C₂¹¹⁺ at a bond length of 2, lowest δg state: bounding the mean distance from a nucleus from both sides by a moment bootstrap

An electron moves around two fixed nuclei on the z axis: A, of charge 6, at z = −1, and B, of charge 6, at z = 1. Its distances are a from A and b from B. E is the lowest level with angular momentum 2 about the z axis. In atomic units, without the constant Coulomb energy between A and B,
  H = −∇²/2 + V, with V = −6/a − 6/b.
Take it as known from a trial state that E ≤ −4.91362. The trial state's other means are not bounds, however. The task is to bound the mean distance from a nucleus in the exact state, without a basis set.

Use the prolate spheroidal coordinates λ = (a + b)/2 and μ = (a − b)/2, and let p = λ² − μ², so that λ ≥ 1, −1 ≤ μ ≤ 1 and V = −12λ/p. The lowest state is unique and has no nodes beyond those that its symmetry forces, so it is χ times a function of λ and μ that is even in μ, where χ = (x + iy)². As ∇²χ = 0, ∇²(χf) = χΔf, where Δf = ∇²f + 2∇χ·∇f/χ. Then
  |∇λ|² = (λ² − 1)/p, |∇μ|² = (1 − μ²)/p, ∇λ·∇μ = 0, Δλ = 6λ/p, Δμ = −6μ/p.
The quantity to bound is the mean of O = λ. In the trial state, which comes from a large variational calculation, this mean is about 1.785 (computed).

Let ψ be the lowest state, ⟨X⟩ the mean of X with weight |ψ|², and g = ∇ ln(ψ/χ). For any function f, ⟨f(H − E)⟩ = 0, which after integrating by parts reads
  ⟨f|g|²/2 + f(V − E) − Δf/4⟩ = 0.
For any vector field Y, integrating by parts gives
  ⟨Y·g + div Y/2⟩ = 0,
where div includes the weight |χ|², so that div(h∇v) = ∇h·∇v + hΔv. Here Y and ∇f must stay bounded near the charges, have no jumps, and grow at most like a power, so that no boundary term is left. The bootstrap keeps a few of these identities, forgets that they come from a wave function, and allows any probability distribution of the configuration and of g that satisfies them. The bound is the most extreme mean of any allowed distribution. An identity that this distribution already satisfies can't improve it alone. One that it violates may not either, if other distributions tie with it. To prove a bound, add the identities with multipliers, so that f and Y become sums. Completing the square in g gives
  ⟨f(V − E) − Δf/4 + div Y/2 − |Y|²/(2f)⟩ ≤ 0, provided that f ≥ 0.
As f ≥ 0, this stays true with E raised to −4.91362. Call the function in these brackets U. Then if O + U ≥ C everywhere, ⟨O⟩ ≥ C, and if O − U ≤ C everywhere, ⟨O⟩ ≤ C. “Proved” means that this was verified rigorously for all configurations by Bernstein subdivision. Proved bounds are rounded outwards. Limits are for ε → 0⁺, and a vanishing probability can still add to a mean that is large there. The distributions are rounded, so they meet even the kept identities only to within about 3% of their terms.

Each round scans a list of 26 simple identities for single additions, taking each f with its matching Y. It also looks for groups, by adding all the identities up to some degree and, if they gain, dropping the least useful in turn. It sets aside additions that gain too little, are numerically doubtful, or would bring more than 6 new identities or 14 in all. Of the rest it keeps the one with the largest estimate of ln(old gap/new gap)/(n + 1), even if another has a better bound. Here n is the number of identities added, and the gap is to the trial state's mean of O. Any other additions shown are picked afterwards, and only if their bounds are worse and don't nearly tie. The tests on the distributions also come afterwards, and play no part in the choice.

First the lower bound. Start with (1) and (2):
  (1) f = 1: ⟨|g|²⟩/2 − 12⟨λ/p⟩ − E = 0.
  (2) Y = ∇λ: ⟨∇λ·g⟩ + 3⟨λ/p⟩ = 0.
With f = 0.02 and Y = 0.14∇λ, ⟨O⟩ ≥ 1.24 is proved.

Round 1. Some of the candidate identities:
  (3) Y = λμ∇μ: ⟨λμ∇μ·g⟩ + ⟨λ/p⟩/2 − 7⟨λμ²/p⟩/2 = 0.
  (4) f = λ: ⟨λ|g|²⟩/2 − 3⟨λ/p⟩/2 − 12⟨λ²/p⟩ − E⟨λ⟩ = 0.
  (5) Y = λ∇λ: ⟨λ∇λ·g⟩ + 7⟨λ²/p⟩/2 − ⟨1/p⟩/2 = 0.
  (6) f = λ²: ⟨λ²|g|²⟩/2 + ⟨1/p⟩/2 − 7⟨λ²/p⟩/2 − 12⟨λ³/p⟩ − E⟨λ²⟩ = 0.
  (7) Y = λ²∇λ: ⟨λ²∇λ·g⟩ + 4⟨λ³/p⟩ − ⟨λ/p⟩ = 0.
  (8) f = μ²: ⟨μ²|g|²⟩/2 − ⟨1/p⟩/2 + 7⟨μ²/p⟩/2 − 12⟨λμ²/p⟩ − E⟨μ²⟩ = 0.
  (9) Y = μ²∇λ: ⟨μ²∇λ·g⟩ + 3⟨λμ²/p⟩ = 0.
Adding identities to those kept so far would give (computed):
  (3): ⟨O⟩ ≥ 1.56
  (4) and (5): ⟨O⟩ ≥ 1.28
  (6) and (7): no gain (meaning under about 1% of what is left to gain)
  (8) and (9): ⟨O⟩ ≥ 1.32
Keep (3). With f = 0.68 and Y = 2.2∇λ − 0.7λμ∇μ, ⟨O⟩ ≥ 1.56 is proved.
The allowed distribution with the smallest ⟨O⟩ is about this one (computed), which no wave function has:
  probability 1 at λ = 1.56, μ = 0.47 (1.1 from B), with g = −3.24∇λ + 0.75∇μ

Round 2. Some of the candidate identities, tested on this distribution with E = −4.91362:
  (4) as above.
    Here the left side is 5.5 − 1.1 − 13.2 + 7.7 ≈ −1.1.
  (5) as above.
    Here the left side is −3.27 + 3.85 − 0.23 ≈ 0.35.
  (6) as above.
    Here the left side is 8.5 + 0.2 − 3.8 − 20.6 + 12.0 ≈ −3.7.
  (7) as above.
    Here the left side is −5.11 + 6.86 − 0.71 ≈ 1.04.
  (10) Y = μ∇μ: ⟨μ∇μ·g⟩ + ⟨1/p⟩/2 − 7⟨μ²/p⟩/2 = 0.
    Here the left side is 0.124 + 0.226 − 0.349 ≈ 0.001.
Adding identities to those kept so far would give (computed):
  (4) and (5): ⟨O⟩ ≥ 1.641
  (6) and (7): no gain
  (10): no gain
Keep (4) and (5). Leaving one of them out would give, for example (computed):
  (4) alone: no gain
With f = 0.54 + 0.234λ and Y = (1.4 + λ)∇λ − 0.9λμ∇μ, ⟨O⟩ ≥ 1.639 is proved.
The allowed distribution with the smallest ⟨O⟩ is about this one (computed), which no wave function has:
  probability 1 at λ = 1.56, μ = 0.47 (1.1 from B), with g = −3.27∇λ + 0.73∇μ
  probability 0.079ε at λ = 1/ε + 1, μ = 0 (far away, in the midplane), with g = −4.27∇λ

Round 3. Some of the candidate identities, tested on this distribution with E = −4.91362:
  (9) as above.
    Here the left side is −0.468 + 0.467 ≈ −0.001.
  (10) as above.
    Here the left side is 0.121 + 0.226 − 0.349 ≈ −0.002.
  (8) as above.
    Here the left side is 0.79 − 0.23 + 0.35 − 1.87 + 1.09 ≈ 0.13.
  (6) as above.
    Here the left side tends to +∞.
Adding identities to those kept so far would give (computed):
  (9): no gain
  (10): no gain
  (6), (8), (9) and (10): ⟨O⟩ ≥ 1.762
Keep (6), (8), (9) and (10). Leaving one of them out would give, for example (computed):
  (8), (9) and (10) alone: ⟨O⟩ ≥ 1.664
  (6), (8) and (10) alone: ⟨O⟩ ≥ 1.742
With f = 3.5706 − 1.055λ + 0.09λ² + 0.4μ² and Y = (8.08 − 1.4λ + 1.2μ²)∇λ + (0.56λμ − 3.9μ)∇μ, ⟨O⟩ ≥ 1.761 is proved.
The allowed distribution with the smallest ⟨O⟩ is about this one (computed), which no wave function has:
  probability 0.596 at λ = 1.45, μ = 0.41 (1.0 from B), with g = −2.72∇λ + 0.55∇μ
  probability 0.36 at λ = 2.22, μ = 0.3 (1.9 from B), with g = −2.97∇λ + 0.47∇μ
  probability 0.037 at λ = 2.34, μ = 1 (on the axis, 1.3 from B), with g = −3.01∇λ + 1.3∇μ
  probability 0.007 at λ = 1.3, μ = 1 (on the axis, 0.30 from B), with g = −2.71∇λ + 1.15∇μ

Round 4. Some of the candidate identities, tested on this distribution with E = −4.91362:
  (7) as above.
    Here the left side is −6.86 + 7.53 − 0.64 ≈ 0.03.
  (11) f = λ³: ⟨λ³|g|²⟩/2 + 3⟨λ/p⟩/2 − 6⟨λ³/p⟩ − 12⟨λ⁴/p⟩ − E⟨λ³⟩ = 0.
    Here the left side is 20.3 + 1.0 − 11.3 − 41.4 + 30.7 ≈ −0.7.
  (12) Y = λ³∇λ: ⟨λ³∇λ·g⟩ + 9⟨λ⁴/p⟩/2 − 3⟨λ²/p⟩/2 = 0.
    Here the left side is −13.8 + 15.5 − 1.6 ≈ 0.1.
  (13) Y = λμ²∇λ: ⟨λμ²∇λ·g⟩ + 7⟨λ²μ²/p⟩/2 − ⟨μ²/p⟩/2 = 0.
    Here the left side is −0.684 + 0.715 − 0.038 ≈ −0.007.
  (14) Y = λ²μ²∇λ: ⟨λ²μ²∇λ·g⟩ + 4⟨λ³μ²/p⟩ − ⟨λμ²/p⟩ = 0.
    Here the left side is −1.35 + 1.44 − 0.12 ≈ −0.03.
Adding identities to those kept so far would give (computed):
  (7), (11) and (12): ⟨O⟩ ≥ 1.7717
  (13): ⟨O⟩ ≥ 1.7622
  (14): ⟨O⟩ ≥ 1.7622
  (7): no gain
Keep (7), (11) and (12). Leaving one of them out would give, for example (computed):
  (7) and (11) alone: no gain
  (11) and (12) alone: ⟨O⟩ ≥ 1.7622
With f = 2.462 + 0.792λ − 0.8λ² + 0.4μ² + 0.12λ³ and Y = (5.638 + 3.25λ − 2.5λ² + 1.3μ² + 0.37λ³)∇λ + (0.59λμ − 4μ)∇μ, ⟨O⟩ ≥ 1.7712 is proved.

Now the upper bound. Start with (1) and (2).
No bound is found with these alone, so the search first adds (4), (5) and (10).
With f = 0.294 + 0.51λ and Y = (1 + 1.2λ)∇λ − 1.9μ∇μ, ⟨O⟩ ≤ 1.848 is proved.
The allowed distribution with the largest ⟨O⟩ is about this one (computed), which no wave function has:
  probability 0.84 at λ = 1.6, μ = 0.41 (1.2 from B), with g = −2.63∇λ + 0.7∇μ
  probability 0.16 at λ = 3.1, μ = 1 (on the axis, 2.1 from B), with g = −2.52∇λ + 1.01∇μ

Round 1. Some of the candidate identities, tested on this distribution with E = −4.91362:
  (9) as above.
    Here the left side is −0.645 + 0.456 ≈ −0.189.
  (3) as above.
    Here the left side is 0.134 + 0.310 − 0.532 ≈ −0.088.
  (8) as above.
    Here the left side is 0.84 − 0.18 + 0.27 − 1.82 + 1.48 ≈ 0.59.
  (6) as above.
    Here the left side is 9.9 + 0.2 − 3.8 − 23.9 + 18.1 ≈ 0.5.
  (7) as above.
    Here the left side is −7.56 + 7.97 − 0.62 ≈ −0.21.
Adding identities to those kept so far would give (computed):
  (3): ⟨O⟩ ≤ 1.824
  (8) and (9): ⟨O⟩ ≤ 1.806
  (6) and (7): ⟨O⟩ ≤ 1.842
Keep (8) and (9). Leaving one of them out would give, for example (computed):
  (9) alone: ⟨O⟩ ≤ 1.830
  (8) alone: ⟨O⟩ ≤ 1.818
With f = 0.4098 + 0.72λ + 0.3μ² and Y = (1.31 + 1.9λ + 0.5μ²)∇λ − 2.4μ∇μ, ⟨O⟩ ≤ 1.808 is proved.
The allowed distribution with the largest ⟨O⟩ is about this one (computed), which no wave function has:
  probability 0.747 at λ = 1.64, μ = 0.45 (1.2 from B), with g = −2.74∇λ + 0.65∇μ
  probability 0.16 at λ = 2.8, μ = 0 (in the midplane), with g = −2.73∇λ
  probability 0.052 at λ = 1, μ = 0.1 (between A and B, 0.90 from B), with g = −2.84∇λ + 0.21∇μ
  probability 0.041 at λ = 1.9, μ = 1 (on the axis, 0.90 from B), with g = −2.61∇λ + 1.16∇μ

Round 2. Some of the candidate identities, tested on this distribution with E = −4.91362:
  (3) as above.
    Here the left side is 0.116 + 0.316 − 0.455 ≈ −0.023.
  (13) as above.
    Here the left side is −0.665 + 0.773 − 0.039 ≈ 0.069.
  (6) as above.
    Here the left side is 9.8 + 0.2 − 3.8 − 23.2 + 17.0 ≈ 0.0.
  (7) as above.
    Here the left side is −7.11 + 7.73 − 0.63 ≈ −0.01.
Adding identities to those kept so far would give (computed):
  (3): ⟨O⟩ ≤ 1.7960
  (13): ⟨O⟩ ≤ 1.8055
  (6) and (7): ⟨O⟩ ≤ 1.8005
Keep (3). With f = 0.417 + 0.849λ + 0.36μ² and Y = (1.228 + 2.32λ + μ²)∇λ + (−1.03μ − λμ)∇μ, ⟨O⟩ ≤ 1.7966 is proved.
The allowed distribution with the largest ⟨O⟩ is about this one (computed), which no wave function has:
  probability 0.882 at λ = 1.76, μ = 0.45 (1.3 from B), with g = −2.78∇λ + 0.63∇μ
  probability 0.071 at λ = 1, μ = 0 (between A and B, in the midplane), with g = −2.8∇λ
  probability 0.041 at λ = 4, μ = 0 (in the midplane), with g = −2.76∇λ
  probability 0.006 at λ = 1.2, μ = 1 (on the axis, 0.20 from B), with g = −2.79∇λ + 1.24∇μ

Round 3. Some of the candidate identities, tested on this distribution with E = −4.91362:
  (6) as above.
    Here the left side is 10.2 + 0.2 − 3.8 − 23.0 + 17.0 ≈ 0.6.
  (7) as above.
    Here the left side is −7.22 + 7.68 − 0.63 ≈ −0.17.
  (15) f = λμ²: ⟨λμ²|g|²⟩/2 − ⟨λ/p⟩/2 + 2⟨λμ²/p⟩ − 12⟨λ²μ²/p⟩ − E⟨λμ²⟩ = 0.
    Here the left side is 0.93 − 0.32 + 0.25 − 2.53 + 1.58 ≈ −0.09.
  (13) as above.
    Here the left side is −0.653 + 0.738 − 0.038 ≈ 0.047.
  (16) Y = μ³∇μ: ⟨μ³∇μ·g⟩ + 3⟨μ²/p⟩/2 − 9⟨μ⁴/p⟩/2 = 0.
    Here the left side is 0.014 + 0.113 − 0.118 ≈ 0.009.
Adding identities to those kept so far would give (computed):
  (6) and (7): ⟨O⟩ ≤ 1.7892
  (13) and (15): ⟨O⟩ ≤ 1.7913
  (16): ⟨O⟩ ≤ 1.7951
Keep (6) and (7). Leaving one of them out would give, for example (computed):
  (6) alone: ⟨O⟩ ≤ 1.7948
With f = 0.0696 + 0.326λ + 0.1595λ² + 0.218μ² and Y = (0.382 + 0.725λ + 0.5λ² + 0.42μ²)∇λ + (−0.57μ − 0.6λμ)∇μ, ⟨O⟩ ≤ 1.7894 is proved.
The allowed distribution with the largest ⟨O⟩ is about this one (computed), which no wave function has:
  probability 0.565 at λ = 1.44, μ = 0.38 (1.1 from B), with g = −2.8∇λ + 0.6∇μ
  probability 0.4 at λ = 2.26, μ = 0.4 (1.9 from B), with g = −2.8∇λ + 0.47∇μ
  probability 0.035 at λ = 1.97, μ = 1 (on the axis, 0.97 from B), with g = −2.69∇λ + 1.13∇μ
  probability 0.018ε at λ = 1 + ε, μ = 1 (at B), with g = −2.62∇λ + 1.51∇μ
  probability 0.0096ε² at λ = 1/ε + 1, μ = 0 (far away, in the midplane), with g = −3.13∇λ

Round 4. Some of the candidate identities, tested on this distribution with E = −4.91362:
  (11) as above.
    Here the left side tends to +∞.
  (12) as above.
    Here the left side tends to −∞.
  (17) Y = λ²μ∇μ: ⟨λ²μ∇μ·g⟩ + ⟨λ²/p⟩/2 − 7⟨λ²μ²/p⟩/2 = 0.
    Here the left side is 0.184 + 0.538 − 0.735 ≈ −0.013.
  (16) as above.
    Here the left side is 0.010 + 0.115 − 0.132 ≈ −0.007.
  (18) Y = μ⁵∇μ: ⟨μ⁵∇μ·g⟩ + 5⟨μ⁴/p⟩/2 − 11⟨μ⁶/p⟩/2 = 0.
    Here the left side is 0.002 + 0.073 − 0.123 ≈ −0.048.
Adding identities to those kept so far would give (computed):
  (11) and (12): ⟨O⟩ ≤ 1.7891
  (17): ⟨O⟩ ≤ 1.7880
  (16): ⟨O⟩ ≤ 1.7885
  (18): ⟨O⟩ ≤ 1.7875
Keep (18). With f = 0.0755 + 0.338λ + 0.1595λ² + 0.253μ² and Y = (0.391 + 0.764λ + 0.5λ² + 0.53μ²)∇λ + (−0.496μ − 0.65λμ − 0.05μ⁵)∇μ, ⟨O⟩ ≤ 1.7877 is proved.

Together, 1.7712 ≤ ⟨O⟩ ≤ 1.7877.